Closed-walk bounds for the Γ-matrix Kitaev model on a bond-depleted triangular lattice, K = (1, 1, 1, 1)

Spins 3/2, each with five anticommuting Hermitian matrices Γ that square to 1, sit on an infinite triangular lattice with 1/3 of its bonds removed. Its 2D cell has four sites (A1, A2, B1, B2), and A2(−1,0) is A2 shifted by (−1,0) cells. Each cell's eight bonds form four symmetry classes:
class 1, K₁ = 1: A1–A2, A1–A2(−1,0) (making chains)
class 2, K₂ = 1: A1–B2, A2–B1(1,0) (making dimers)
class 3, K₃ = 1: A1–B1, A2–B2 (making dimers)
class 4, K₄ = 1: A1–B1(0,1), A2–B2(0,−1) (making dimers)
A site uses a different Γ for each of its bonds in H = Σ K ΓᵢΓⱼ. Bound the ground-state energy per site, e, without assuming a flux sector.

Bounds are rounded outwards (lower ones down, upper ones up), and any percentage after “over” down. Gaps come from the printed bounds.

Kitaev's mapping turns H into free Majorana fermions with conserved bond signs uᵢⱼ = −uⱼᵢ = ±1. For the best signs, e = −⟨|ε|⟩/2, averaged over the eigenvalues ε of Mᵢⱼ = iKuᵢⱼ. Row sums show |ε| ≤ 5. The moments μₙ = ⟨εⁿ⟩ count closed walks, and odd loops cancel against their reverses. Let w₁, w₂, w₃ be the mean product of iu around these loops, from −1 (π flux) to 1:
w₁: A1–A2–B2–A2(0,1)–A1(0,1)–B1(0,1), two hexagons a cell
w₂: A1–A2–A1(1,0)–B1(1,1)–A2(0,1)–B2, two hexagons a cell
w₃: A1–B2–A2(0,1)–B2(0,1)–A1(0,1)–B1(0,1), two hexagons a cell
With ΣK² = 5 at A1 and 3 at B1,
  μ₂ = 4
  μ₄ = 30
  μ₆ = 265 + 6w₁ + 6w₂ + 6w₃
  μ₈ = 2526 + 152w₁ + 152w₂ + 136w₃ + 48v
where −1 ≤ v ≤ 1 averages the twelve further loops a cell that 8 steps can trace.

Cauchy–Schwarz gives e ≥ −√μ₂/2 ≥ −1.0000. An even polynomial that touches t = |ε| from above at 3/2 and 3 uses more:
  8019 + 6075t² − 432t⁴ + 16t⁶ − 13122t = (2t − 3)²(t − 3)²(99 + 36t + 4t²) ≥ 0.
Averaging gives 13122⟨|ε|⟩ ≤ 23599 + 96w₁ + 96w₂ + 96w₃, which is at most 23887, at w₁ = 1, w₂ = 1 and w₃ = 1. So e ≥ −23887/26244 > −0.9102.

For a trial sector, take u = 1 along each bond as listed, but −1 on A1–A2(−1,0), A2–B2 and A1–B1(0,1), repeated in every cell. Then w₁ = 1, w₂ = 1 and w₃ = 1, and this sector has μ₄ = 30 and μ₆ = 283. Hölder's inequality gives e ≤ −√(μ₂³/μ₄)/2 ≤ −0.7302, and polynomials under |ε| of degree 8, 12 and 60 give −0.8201, −0.8485 and −0.8741. An uncertified band sum is −0.8753.

Any even polynomial above |ε| on [0, 5] bounds e from below once every loop is given its worst flux. A linear program picks one of each degree, and Sturm's theorem checks it. An entry keeps the bound of an earlier polynomial, of the same or a lower degree, where that is higher. The last two columns describe the uncertified optimum, and like the gap they use the loop relations.
degree | loop types | e ≥ | with loop relations | relative gap to −0.8741 | touches at t | w₁, w₂, w₃
2 | 0 | −1.0000 | −1.0000 | 14% | 2.0 | –
4 | 0 | −0.9618 | −0.9618 | 10% | 1.8, 5.0 | –
6 | 3 | −0.9073 | −0.9073 | 3.8% | 1.3, 3.2 | 1, 1, 1
8 | 9 | −0.9041 | −0.9022 | 3.2% | 1.2, 3.1, 5.0 | 1, 1, 1
10 | 36 | −0.8971 | −0.8897 | 1.8% | 1.0, 2.4, 3.5 | 1, 1, 1
12 | 182 | −0.8971 | −0.8882 | 1.6% | 0.9, 2.3, 3.4, 5.0 | 1, 1, 1
The 4092 loop relations at degree 12 are among the linear inequalities that follow when two loops' signs fix that of a third.

The best lower bound is the table's entry for degree 12 with loop relations, from a separate polynomial that isn't printed. So −0.8882 ≤ e ≤ −0.8741. At degree 12 with the loop relations, w₃ ≤ −0.69 would force e ≥ −0.8740, so over 15% of those hexagons have zero flux. The 0.0141 between the bounds is too wide for this energy argument to fix the sign of w₁, w₂ or w₃.